Two qubits with ZZ coupling, and two modes with longitudinal and anisotropic coupling

With Pauli matrices X, Y, Z and untruncated oscillators a and b, in units of a's quantum,
H = 1.5(Z₁ + Z₂) − 0.5Z₁Z₂ + a†a + 1.5b†b + 0.4(Z₁ + Z₂)(a + a†) + [(0.6X₁ − 0.3iY₁ + 0.3X₂ − 0.15iY₂)b† + h.c.].
Bound the ground energy E from below, by sums of squares and by constraints on the ground state's moments.

Bounds are rounded outwards (lower ones down, upper ones up). Gaps and percentages come from the printed numbers.

H is real and commutes with Z₁Z₂(−1)^(b†b). A Ritz state with up to 10 quanta gives E ≤ −4.15897704, which is S ≈ 0.659 below the uncoupled level at −3.500. Dropping the squares A†A with A = 0.4(Z₁ + Z₂) + a and 1.5A†A with A = 0.4X₁ − 0.2iY₁ + 0.2X₂ − 0.1iY₂ + b leaves −0.695 + 1.26Z₁ + 1.44Z₂ − 0.24X₁X₂ − 0.06Y₁Y₂ − 0.82Z₁Z₂, so E ≥ −4.2210, a gap of 0.094 S.

Any other squares A†A may be dropped too, if what remains acts on the qubits alone. Letting A combine a, a†, b, b† and qubit operators of the same symmetry gives −4.1610, closing 97% of that gap. Further terms in A, the best pair first, with the runners-up in brackets:
iY₁Z₂b and iY₁Z₂b†: −4.15986, 99% closed (in their place, the pair with iY₁Z₂a would reach about −4.15986 and that with iY₁b −4.15987).
Z₁a and Z₁a†: −4.159044, 99.9% closed (in their place, the pair with Z₁Z₂a would reach about −4.159095 and that with Y₁Y₂a −4.159619).

Pruned and rounded, such a certificate is H = R + Σ Qᵢⱼvᵢ†vⱼ, with Q positive semidefinite and given by its lower triangle:
v = (Z₁, Z₂, iY₁X₂, Y₁Y₂, Z₁Z₂, a, Z₁a, iY₁Z₂b, iY₁Z₂b†),
Q = [0.163; 0.195, 1.086; −0.019, −0.423, 0.342; −0.018, −0.419, 0.34, 0.34; 0.036, 0.976, −0.448, −0.444, 1.033; 0.4, 0.4, 0, 0, 0, 0.999; 0, 0, 0, 0, 0, 0, 0.001; −0.005, 0.411, −0.208, −0.244, 0.485, 0, 0, 1.483; 0.005, 0.111, −0.058, −0.056, 0.115, 0, 0, 0, 0.017].
Expanding reproduces H's terms with oscillators, here up to adjoints:
Z₁a: 0.4
Z₂a: 0.4
X₁b: 0.485 + 0.115 = 0.6
iY₁b: 0.411 − 0.111 = 0.3
X₂b: 0.244 + 0.056 = 0.3
iY₂b: 0.208 − 0.058 = 0.15
a†a: 0.999 + 0.001 = 1
b†b: 1.483 + 0.017 = 1.5
X₁Z₂b: −0.005 + 0.005 = 0
What remains is R = −2.981 − 0.452Z₁ + 0.748Z₂ − 0.85X₁X₂ − 0.846Y₁Y₂ − 0.89Z₁Z₂, whose lowest eigenvalue gives E ≥ −4.169. This short version closes 84% of the first gap.

Allowing every A that is linear in the oscillators is the same as minimizing ⟨H⟩ over moments of degree 2 with all ⟨A†A⟩ ≥ 0, and gives −4.15897778. An eigenstate also has ⟨[H, O]⟩ = 0.
A ground state has ⟨O†[H, O]⟩ ≥ 0 as well, since O cannot lower its energy. The cases that limit the fourth moments are
O = a²: ⟨0.8(Z₁a†²a + Z₂a†²a) + 2a†²a²⟩ ≤ 0.
O = ab: ⟨0.6X₁a†b†a − 0.3iY₁a†b†a + 0.3X₂a†b†a − 0.15iY₂a†b†a + 0.4(Z₁a†b†b + Z₂a†b†b) + 2.5a†b†ab⟩ ≤ 0.
O = b²: ⟨1.2X₁b†²b − 0.6iY₁b†²b + 0.6X₂b†²b − 0.3iY₂b†²b + 3b†²b²⟩ ≤ 0.

In the table O runs over the products whose commutator fits the degree, and ⟨Oᵢ†[H, Oⱼ]⟩ is a positive matrix. A row keeps the bound from a subset of its constraints if that came out higher.
constraints | moments | lower bound | gap/S | time
degree 2: squares | 65 | −4.15897778 | 1.1e-6 | 20 ms
and [H, O] | 65 | −4.15897764 | 9.1e-7 | 10 ms
and O†[H, O] | 65 | −4.15897764 | 9.1e-7 | 30 ms
degree 4: squares alone | 291 | −4.15897777 | 1.1e-6 | 0.1 s
and O†[H, O] for O = a², ab, b² | 291 | −4.15897707 | 4.6e-8 | 0.1 s
and [H, O] | 291 | −4.15897706 | 3.0e-8 | 0.2 s
and O†[H, O] | 291 | −4.15897706* | 3.0e-8 | 0.4 s
*Proved, but the solver was too inaccurate to tell whether these constraints give more.
Squares of degree 4 alone gain nothing beyond numerical accuracy, as their quartic terms cannot cancel. The solver's residuals are bounded with the ground state's ‖aᵏψ‖ ≤ 0.8ᵏ and ‖bᵏψ‖ ≤ 0.9ᵏ, which follow from taking those powers for O. Maximizing ⟨H⟩ under the last row's constraints gives E ≤ −4.1589770 with no trial state.

With ⟨H⟩ held below the Ritz bound, the sixth row encloses these moments of the equal mixture of ground states:
moment | first row's optimum (uncertified) | proved
⟨Z₁⟩ | −0.995 | [−0.9948, −0.9947]
⟨Z₂⟩ | −0.999 | [−0.9986, −0.9985]
⟨Z₁Z₂⟩ | 0.994 | [0.9935, 0.9936]
⟨Z₁a⟩ | −0.794 | [−0.7939, −0.7938]
⟨Z₂a⟩ | −0.796 | [−0.7964, −0.7963]
⟨X₁b⟩ | −0.052 | [−0.0525, −0.0524]
⟨iY₁b⟩ | 0.048 | [0.0482, 0.0483]
⟨X₂b⟩ | −0.027 | [−0.0273, −0.0272]
⟨iY₂b⟩ | 0.025 | [0.0246, 0.0247]